The lowest δ level of NLi⁹⁺ at R = 1.1, by local energies

In atomic units and in the 3D continuum, one electron has h = −∇²/2 − 7/r₁ − 3/r₂, with the two centres fixed 1.1 apart. Bound its lowest energy E with angular momentum 2 about the axis.

Final and intermediate bounds are rounded outwards (lower ones down, upper ones up), with their coefficients and those of P rounded in the safe direction. Gaps come from the printed bounds.

1. The united atom. Giving the centres 7/10 and 3/10 of the kinetic energy makes h an average of two atoms of charge 10, whose lowest level here has n = 3: E ≥ −10²/18 = −50/9 ≥ −5.55556.

2. Separation. Put ξ = (r₁ + r₂)/1.1, η = (r₂ − r₁)/1.1, x = (1 − η)/2 and ψ = ρ²e^(2iφ)·(ξ + c)^σ·e^(βη − pξ)P(x), with σ = 11/(2p) − 3. Then hψ/ψ + 2p²/1.1² = (GP/P − f)/(2r₁r₂), where y = 1/(ξ + c),
f = σ[2pc + σ + 5 − 2(p(c² − 1) + c(σ + 2))y + (σ − 1)(c² − 1)y²] and GP = x(1 − x)(4(p² − β²)P + 4βP′ − P″) + (1 − 2x)((6β − 4.4)P − 3P′).
By Barta's inequality, P > 0 and GP ≥ P·max f prove that h, at angular momentum 2, is at least −2p²/R², with R the distance between the centres. P comes from the power series, and a polynomial is nonnegative on [0, 1] if its coefficients' running sums are. Here ρ and φ are cylindrical coordinates.
At p = 1.71, σ = 11/3.42 − 3 ≈ 0.21637, and c = 0.58 gives f ≤ 1.558 − 0.065y + 0.113y² ≤ 1.563 for 0 < y ≤ 1/1.58.
With β = 0.8, P = 1 − 0.4x + 0.6x² has GP − 1.563P = 0.037 + 0.3216x + 0.35124x² + 4.8164x³ − 5.48184x⁴, with running sums 0.037, 0.3586, 0.70984, 5.52624, 0.0444.
So E ≥ −2·1.71²/1.1² ≥ −4.83323.
At p = 1.688, σ = 11/3.376 − 3 ≈ 0.25829, and c = 0.573 gives f ≤ 1.8579 − 0.0827y + 0.1287y² ≤ 1.8579 for 0 < y ≤ 1/1.573.
With β = 0.8, P = 1 − 0.486x + 0.534x² − 0.072x³ + 0.119x⁴ has GP − 1.8579P = 0.0001 + 0.0027154x + 0.006740664x² − 0.00090768x³ + 1.027060044x⁴ + 0.069538816x⁵ − 1.051647744x⁶, with running sums 0.0001, 0.0028154, 0.009556064, 0.008648384, 1.035708428, 1.105247244, 0.0535995.
So E ≥ −2·1.688²/1.1² ≥ −4.70966.
At p = 1.6858, σ = 11/3.3716 − 3 ≈ 0.26255, and c = 0.5715 gives f ≤ 1.88756 − 0.08288y + 0.13038y² ≤ 1.88762 for 0 < y ≤ 1/1.5715.
With β = 0.7, P = 1 − 0.696x + 0.642x² − 0.203x³ + 0.129x⁴ − 0.015x⁵ + 0.017x⁶ has GP − 1.88762P = 0.00038 − 0.00012992x + 0.00291155424x² − 0.00032852272x³ + 0.0190018768x⁴ − 0.01453376208x⁵ + 0.22140359536x⁶ + 0.02224596992x⁷ − 0.15993067152x⁸, with running sums 0.00038, 0.00025008, 0.00316163424, 0.00283311152, 0.02183498832, 0.00730122624, 0.2287048216, 0.25095079152, 0.09102012.
So E ≥ −2·1.6858²/1.1² ≥ −4.69740.

3. A trial state. Take ρ²e^(2iφ)·e^(−1.6ξ)Y with Y = 1 + 0.8η + 0.5η² + 0.2η³. The volume element is (ξ² − η²)dξ dη. So for charges Z₁ and Z₂ and a decay rate w in ξ, ⟨h⟩ = 2⟨w²(ξ² − 1) + (1 − η²)Y′²/Y² − R(Z₁ + Z₂)ξ − R(Z₁ − Z₂)η⟩/(R²⟨ξ² − η²⟩), with separate averages over ξ and η. The prefactor is harmonic, so it only changes the weights. The weight (ξ² − 1)²e^(−3.2ξ) on ξ > 1 gives ⟨ξ⟩ = 19651/9136 and ⟨ξ²⟩ ≈ 5.0330150. Also
Y² = 1 + 1.6η + 1.64η² + 1.2η³ + 0.57η⁴ + 0.2η⁵ + 0.04η⁶ and (1 − η²)Y′² = 0.64 + 1.6η + 1.32η² − 0.4η³ − 1.6η⁴ − 1.2η⁵ − 0.36η⁶.
The weight (1 − η²)²Y² has mean 58318/86625 on |η| < 1, and gives ⟨η⟩ = 6700/29159, ⟨η²⟩ ≈ 0.18518362 and ⟨(1 − η²)Y′²/Y²⟩ = 17200/29159. So
⟨h⟩ ≈ 2(1.6²·4.033015 + 0.58986934 − 11·2.1509413 − 4.4·0.22977468)/(1.1²(5.0330150 − 0.18518362)), and ⟨h⟩ ≤ −4.69051.

Result: −4.69740 ≤ E ≤ −4.69051. Relative to the trial state's total binding, 4.69051, the gaps are 18.4% (united atom), 3.0% (P of degree 2), 0.41% (P of degree 4) and 0.15% (P of degree 6). Numerical separation gives −4.69111 (uncertified), 0.00629 above the lower bound and 0.0006 below the upper. At p = 1.6858, the best functions of ξ and η would have max f ≈ 1.875837 and min GP/P ≈ 1.894290 (uncertified), where the proof has 1.88762 for both.
With the centres' own energy 21/1.1, the total lies between 14.39350 and 14.40040, at least 17.11572 above the separated limit −49/18.

Second case. One electron has h = −∇²/2 − 7/r₁ − 3/r₂, with the two centres fixed 2.7 apart.

1. The united atom. Giving the centres 7/10 and 3/10 of the kinetic energy makes h an average of two atoms of charge 10, whose lowest level here has n = 3: E ≥ −10²/18 = −50/9 ≥ −5.5556.

2. Separation. Put ξ = (r₁ + r₂)/2.7, η = (r₂ − r₁)/2.7, x = (1 − η)/2 and ψ = ρ²e^(2iφ)·(ξ + c)^σ·e^(βη − pξ)P(x), with σ = 27/(2p) − 3. Then hψ/ψ + 2p²/2.7² = (GP/P − f)/(2r₁r₂), where y = 1/(ξ + c),
f = σ[2pc + σ + 5 − 2(p(c² − 1) + c(σ + 2))y + (σ − 1)(c² − 1)y²] and GP = x(1 − x)(4(p² − β²)P + 4βP′ − P″) + (1 − 2x)((6β − 10.8)P − 3P′).
At p = 4, σ = 27/8 − 3 = 0.375, and c = 0.76 gives f ≤ 4.30 − 0.08y + 0.10y² ≤ 4.3 for 0 < y ≤ 1/1.76.
With β = 2.2, P = 1 − 0.7x + 3.8x² + 3.1x³ has GP − 4.3P = 0.2 + 0.41x − 0.008x² + 266.11x³ − 127.968x⁴ − 138.384x⁵, with running sums 0.2, 0.61, 0.602, 266.712, 138.744, 0.36.
So E ≥ −2·4²/2.7² = −3200/729 ≥ −4.3896.
At p = 3.75, σ = 27/7.5 − 3 = 0.6, and c = 0.72 gives f ≤ 6.6 − 0.079y + 0.116y² ≤ 6.6 for 0 < y ≤ 1/1.72.
With β = 2.5, P = 1 − 0.8x + 1.49x² + 0.37x³ + 2.01x⁴ + 2.82x⁵ has GP − 6.6P = 0.05x + 0.004x² + 0.0985x³ + 0.028x⁴ + 229.198x⁵ − 139.3755x⁶ − 88.125x⁷, with running sums 0, 0.05, 0.054, 0.1525, 0.1805, 229.3785, 90.003, 1.878.
So E ≥ −2·3.75²/2.7² = −625/162 ≥ −3.8581.
At p = 3.714, σ = 27/7.428 − 3 ≈ 0.63489, and c = 0.713 gives f ≤ 6.9401 − 0.0669y + 0.1140y² ≤ 6.9401 for 0 < y ≤ 1/1.713.
With β = 2.5, P = 1 − 0.914x + 1.207x² − 0.214x³ + 0.781x⁴ + 0.644x⁵ + 1.143x⁶ has GP − 6.9401P = 0.0019 − 0.0003646x + 0.002997124x² + 0.009146664x³ + 0.014645436x⁴ − 0.00471632x⁵ + 99.142465492x⁶ − 63.123783184x⁷ − 34.490235312x⁸, with running sums 0.0019, 0.0015354, 0.004532524, 0.013679188, 0.028324624, 0.023608304, 99.166073796, 36.042290612, 1.5520553.
So E ≥ −2·3.714²/2.7² ≥ −3.7844.

3. A trial state. Take ρ²e^(2iφ)·e^(−3.4ξ)Y with Y = 1 + 2.2η + 3η² + 4η³ + 3η⁴. The weight (ξ² − 1)²e^(−6.8ξ) on ξ > 1 gives ⟨ξ⟩ = 88609/59194 and ⟨ξ²⟩ ≈ 2.32082. Also
Y² = 1 + 4.4η + 10.84η² + 21.2η³ + 32.6η⁴ + 37.2η⁵ + 34η⁶ + 24η⁷ + 9η⁸ and (1 − η²)Y′² = 4.84 + 26.4η + 83.96η² + 170.4η³ + 199.2η⁴ + 91.2η⁵ − 144η⁶ − 288η⁷ − 144η⁸.
The weight (1 − η²)²Y² has mean about 2.635615 on |η| < 1, and gives ⟨η⟩ ≈ 0.551018, ⟨η²⟩ = 34232/92751 and ⟨(1 − η²)Y′²/Y²⟩ ≈ 4.35568. So
⟨h⟩ ≈ 2(3.4²·1.32082 + 4.35568 − 27·1.49693 − 10.8·0.551018)/(2.7²(2.32082 − 0.369074)), and ⟨h⟩ ≤ −3.7592.

Result: −3.7844 ≤ E ≤ −3.7592. Relative to the trial state's total binding, 3.7592, the gaps are 47.8% (united atom), 16.8% (P of degree 3), 2.6% (P of degree 5) and 0.67% (P of degree 6). Numerical separation gives −3.7619 (uncertified). At p = 3.714, the best functions of ξ and η would have max f ≈ 6.93371 and min GP/P ≈ 7.09061 (uncertified), where the proof has 6.9401 for both.
With the centres' own energy 21/2.7, the total lies between 3.9933 and 4.0186, at least 6.7155 above the separated limit −49/18.